Lehmann's and Ritz's bounds from two functions for a Morse-like well

(a) A particle on the line has H = −d²/dx² + V with V = (1/20)e^(−3x) − 6e^(−x) (ħ²/2m = 1). E₀ < E₁ < … are its levels. Enclose E₀ and E₁ with 2 × 2 matrices.
(b) As in (a), with V = (1/5)e^(−3x) − 6e^(−x).

Bounds, including those on roots, are rounded outwards (lower ones down, upper ones up). Percentage gaps come from the rounded numbers as printed.

(a) Put y = e^(−x) > 0, so that y′ = −y and V = y³/20 − 6y.

Let E₂ mean the edge of the continuum if there is no third level. The Morse potential V₀ = 9y²/16 − 15y/2 has levels eₙ = −(9/2 − n)² for n < 9/2, and a continuum from 0. Since
  V − V₀ + 3/5 = y³/20 − 9y²/16 + 3y/2 + 3/5 = (1/20)y(y − 6)² + (3/80)(y − 4)² ≥ 0
min–max gives E₂ ≥ −25/4 − 3/5 = −137/20 > −7.

Put K = H + 7, and take χ₁ = φ = y^(11/2) e^(−y) and χ₂ = (1/y)φ. Then Kχ₁ = (y³/20 − y² + 6y − 93/4)φ and Kχ₂ = (y²/20 − y + 4 − 53/(4y))φ. Averaging over the normalized φ², ⟨yⁿ⁺¹⟩/⟨yⁿ⟩ = (n + 11)/2, so ⟨1/y²⟩ = 2/45, ⟨1/y⟩ = 1/5, ⟨y⟩ = 11/2, ⟨y²⟩ = 33, ⟨y³⟩ = 429/2, ⟨y⁴⟩ = 3003/2, ⟨y⁵⟩ = 45045/4 and ⟨y⁶⟩ = 90090. Then
  A₁₁ = (χ₁, Kχ₁) = ⟨y³/20 − y² + 6y − 93/4⟩ = 429/40 − 33 + 33 − 93/4 = −501/40
  A₁₂ = (χ₁, Kχ₂) = ⟨y²/20 − y + 4 − 53/(4y)⟩ = 33/20 − 11/2 + 4 − 53/20 = −5/2
  A₂₂ = (χ₂, Kχ₂) = ⟨y/20 − 1 + 4/y − 53/(4y²)⟩ = 11/40 − 1 + 4/5 − 53/90 = −37/72
  B₁₁ = (Kχ₁, Kχ₁) = ⟨y⁶/400 − y⁵/10 + 8y⁴/5 − 573y³/40 + 165y²/2 − 279y + 8649/16⟩ = 9009/40 − 9009/8 + 12012/5 − 245817/80 + 5445/2 − 3069/2 + 8649/16 = 3147/20
  B₁₂ = (Kχ₁, Kχ₂) = ⟨y⁵/400 − y⁴/10 + 3y³/2 − 473y²/40 + 121y/2 − 345/2 + 4929/(16y)⟩ = 9009/320 − 3003/20 + 1287/4 − 15609/40 + 1331/4 − 345/2 + 4929/80 = 2009/64
  B₂₂ = (Kχ₂, Kχ₂) = ⟨y⁴/400 − y³/10 + 7y²/5 − 373y/40 + 85/2 − 106/y + 2809/(16y²)⟩ = 3003/800 − 429/20 + 231/5 − 4103/80 + 85/2 − 106/5 + 2809/360 = 45497/7200
and the overlaps are S = [[1, 1/5], [1/5, 2/45]]. A is negative definite, with determinant 179/960.

Write E = −7 − s. Ritz's det(A + sS) = 0 is 64s² − 1016s + 2685 = 0, with roots of at least 12.525 and 3.349. Lehmann's det(B + sA) = 0 is 286400s² − 4689584s + 13712921 = 0, with roots of at most 12.564 and 3.812. The latter is Ritz's method for 1/K on the vectors Kχ, and gives lower bounds on E₀ and E₁, since K has no third negative level.

So −19.564 ≤ E₀ ≤ −19.525 and −10.812 ≤ E₁ ≤ −10.349, gaps of 0.43% and 5.1% of the numerical spacing. The uncertified numerical values are −19.5430 and −10.5005.

(b) Put y = e^(−x) > 0, so that y′ = −y and V = y³/5 − 6y.

The Morse potential V₀ = 25y²/16 − 145y/16 has levels eₙ = −(25/8 − n)² for n < 25/8, and a continuum from 0. Since
  V − V₀ = y³/5 − 25y²/16 + 49y/16 = (1/5)y(y − 125/32)² + 11y/1024 ≥ 0
min–max gives E₂ ≥ −81/64 > −4/3.

Put K = H + 4/3, and take χ₁ = φ = y⁴ e^(−3y/2) and χ₂ = (1/y)φ. Then Kχ₁ = (y³/5 − 9y²/4 + 15y/2 − 44/3)φ and Kχ₂ = (y²/5 − 9y/4 + 9/2 − 23/(3y))φ. Averaging over the normalized φ², ⟨yⁿ⁺¹⟩/⟨yⁿ⟩ = (n + 8)/3, so ⟨1/y²⟩ = 3/14, ⟨1/y⟩ = 3/7, ⟨y⟩ = 8/3, ⟨y²⟩ = 8, ⟨y³⟩ = 80/3, ⟨y⁴⟩ = 880/9, ⟨y⁵⟩ = 3520/9 and ⟨y⁶⟩ = 45760/27. Then
  A₁₁ = (χ₁, Kχ₁) = ⟨y³/5 − 9y²/4 + 15y/2 − 44/3⟩ = 16/3 − 18 + 20 − 44/3 = −22/3
  A₁₂ = (χ₁, Kχ₂) = ⟨y²/5 − 9y/4 + 9/2 − 23/(3y)⟩ = 8/5 − 6 + 9/2 − 23/7 = −223/70
  A₂₂ = (χ₂, Kχ₂) = ⟨y/5 − 9/4 + 9/(2y) − 23/(3y²)⟩ = 8/15 − 9/4 + 27/14 − 23/14 = −601/420
  B₁₁ = (Kχ₁, Kχ₁) = ⟨y⁶/25 − 9y⁵/10 + 129y⁴/16 − 2377y³/60 + 489y²/4 − 220y + 1936/9⟩ = 9152/135 − 352 + 2365/3 − 9508/9 + 978 − 1760/3 + 1936/9 = 7307/135
  B₁₂ = (Kχ₁, Kχ₂) = ⟨y⁵/25 − 9y⁴/10 + 597y³/80 − 472y²/15 + 84y − 247/2 + 1012/(9y)⟩ = 704/45 − 88 + 199 − 3776/15 + 224 − 247/2 + 1012/21 = 14869/630
  B₂₂ = (Kχ₂, Kχ₂) = ⟨y⁴/25 − 9y³/10 + 549y²/80 − 1399y/60 + 219/4 − 69/y + 529/(9y²)⟩ = 176/45 − 24 + 549/10 − 2798/45 + 219/4 − 207/7 + 529/42 = 1457/140
and the overlaps are S = [[1, 3/7], [3/7, 3/14]]. A is negative definite, with determinant 15209/44100.

Write E = −4/3 − s. Ritz's det(A + sS) = 0 is 1350s² − 11985s + 15209 = 0, with roots of at least 7.343 and 1.534. Lehmann's det(B + sA) = 0 is 136881s² − 1347413s + 2485118 = 0, with roots of at most 7.386 and 2.459.

So −8.720 ≤ E₀ ≤ −8.676 and −3.793 ≤ E₁ ≤ −2.867, gaps of 0.80% and 17% of the numerical spacing. The uncertified numerical values are −8.6963 and −3.1991.